A moment bootstrap for the site-dependent Hubbard model on the chain at n = 3/2

Spin-½ electrons move on an infinite one-dimensional lattice with sites A and B in each cell. Each cell's bonds, with the far end's cell offset in brackets, are A–B, B–A(1). Each site has two bonds.

  H = −Σ_bonds t T_ij + Σ_sites U d_i,

with T_ij = Σ_σ (c†_iσ c_jσ + h.c.), n_i = n_i↑ + n_i↓ and d_i = n_i↑ n_i↓. Here t = 1; U = 8 on A; U = 0 on B. There are n = 3/2 electrons per site, or 3 per cell, and e is the ground-state energy per site. Which families of operators raise the lower bound on e most?

Bounds on e are rounded outwards (lower ones down, upper ones up). Gaps and percentages come from the rounded bounds.

For any operators O_a, the matrix ⟨O_a† O_b⟩ is positive semidefinite. The expectation values (moments) of a ground state averaged over the symmetries of H obey this. So the least energy of all symmetric moments that do, and that have the given density, is a lower bound, which a sum of squares certifies. Sites are named by position, so B1 is site B of cell 1. The equations of motion
  [c↑(A1), H] = −[c↑(B0) + c↑(B1)] + 8 n↓(A1) c↑(A1),
  [c↑(B0), H] = −[c↑(A0) + c↑(A1)]
suggest which O to try.

Positive density matrices on single bonds, kept throughout, give e ≥ −0.236069. At that optimum the amplitudes g = ⟨c†_i↑ c_j↑⟩ around site A have Σg² = 2 × 0.112² ≈ 0.025, within Pauli's limit ⟨n↑⟩(1 − ⟨n↑⟩) = 0.526 × 0.474 ≈ 0.249. Operators are taken from windows: those of radius 0 to 4, counted in bonds, around the sites A0 B0 hold 2, 4, 6, 8 and 10 sites. Taking as O every c_i and c†_i in the largest window gives −0.198338. That optimum has Σg² = 2 × 0.095² ≈ 0.018. The site is empty, spin up, spin down or doubly occupied with probabilities 0, 0.47745, 0.47745 and 0.0451, for which Cauchy–Schwarz allows 0.47745(√0 + √0.0451)² ≈ 0.022. Adding b_iσ = (2n_i,−σ − 1)c_iσ gives −0.129437. With windows of radius 0, 1, 2, 3 and 4 this bound is −0.236069, −0.132271, −0.129531, −0.129441 and −0.129437.

Upper bounds come from trial states. Uncorrelated sites, filled at random so as to minimize just the on-site terms, have energy 0. A Hartree–Fock state (local spins up to 0.48, a net spin of 0.04 per site) gives e ≤ −0.123049. Matrix-product states of bond dimension 16, 40 and 100 give e ≤ −0.124551, −0.124560 and −0.124561. A gap is the distance from a lower bound to −0.124561, relative to the energy 0.124561 gained over the uncorrelated sites.

Each round now tries every remaining family and keeps the best, or one with fewer moments whose unrounded bound is within 0.00002 of it. One-site operators fill the window of radius 4, and the others that of radius 3, which has 7 bonds. Here a pair i, j is a bond; a triple i, j, k is any three connected sites; l is two bonds from i; ñ_i = n_i − 1; S is the spin. Adjoints and all spin components are included. The 3-site ρ is the density matrix of the sites A0 B0 A1 and B0 A1 B1. A ground state also has ⟨[H, O]⟩ = 0, which is tried for number-conserving O of low degree whose equation needs no new moments. Each entry is the rise of the rounded lower bound, in percent of the distance 0.004876 from −0.129437 to the upper bound, and 0 stands for anything under 0.05.
family | new moments at first | round 1 | round 2 | round 3 | round 4
{n_i, n_i², S_i, c†_i c_j} | 128 | 0 | 0.1 | 0.3 | 0.1
{c_i c_i, c_i c_j} | 44 | 0 | 0 | 0 | 0
ñ_i c_j | 88 | 2.5 | 2.5 | 1.3 | kept
S_i c_j | 112 | 53.4 | kept | kept | kept
c†_i c_j c_j | 88 | 0.9 | 1.4 | 0.8 | 0.1
S_i S_j | 25 | 0 | 0 | 0 | 0
ñ_i ñ_j | 11 | 0 | 0 | 0 | 0
{c†_i b_j, b†_i b_j} | 226 | 0 | 0 | 0 | 0
ñ_i b_j | 88 | 5.4 | 0.9 | 0.2 | 0.1
c†_i c_j c_k | 373 | 5.7 | 19.1 | 1.4 | 0.9
c†_i c_l | 32 | 0 | 0 | 0 | 0
S_i c_l | 100 | 16.7 | 33.3 | kept | kept
3-site ρ | 94 | 18.4 | 2.6 | 1.2 | 0.3
⟨[H, O]⟩ = 0 | 0 | 2.4 | 1.3 | 0 | 0
Once S_i c_j is in, the gain from c†_i c_j c_k grows from 5.7% to 19.1%. Most of what c†_i c_j c_k offered in round 2 is also supplied by S_i c_l. Most of what 3-site ρ offered in round 1 is also supplied by S_i c_j.

In the ladder each row adds to those above it. The last columns are some uncertified means at one optimum. Sums and limits use their unrounded values.
added | moments | largest matrix | seconds for this solve alone | lower bound | gap | d_i on A | T_ij | S_i·S_j | Σg² | its Cauchy–Schwarz limit
bonds only | 14 | 4 | <0.1 | −0.236069 | 90% | 0.053 | 0.447 | 0.000 | 0.025 | 0.025
c_i | 26 | 10 | <0.1 | −0.198338 | 59% | 0.045 | 0.379 | −0.001 | 0.018 | 0.022
b_i | 54 | 20 | <0.1 | −0.129437 | 3.9% | 0.034 | 0.267 | −0.010 | 0.009 | 0.022
S_i c_j | 166 | 34 | <0.1 | −0.126834 | 1.8% | 0.033 | 0.257 | −0.011 | 0.008 | 0.021
S_i c_l | 331 | 46 | 0.2 | −0.125211 | 0.52% | 0.031 | 0.251 | −0.008 | 0.008 | 0.020
ñ_i c_j | 493 | 60 | 0.5 | −0.125147 | 0.47% | 0.031 | 0.251 | −0.008 | 0.008 | 0.020
c†_i c_j c_k | 1237 | 96 | 3 | −0.125105 | 0.44% | 0.031 | 0.251 | −0.008 | 0.008 | 0.020

From the bound −0.125105 after round 4, leaving out b_i costs 0.006899; S_i c_j costs 0.000910; S_i c_l costs 0.000477; c_i costs 0.000068; c†_i c_j c_k costs 0.000042; ñ_i c_j costs next to nothing.

Result: −0.125105 ≤ e ≤ −0.124561, a gap of 0.44%. The best mean-field energy found, −0.123049, is too high by 0.001512 to 0.002056.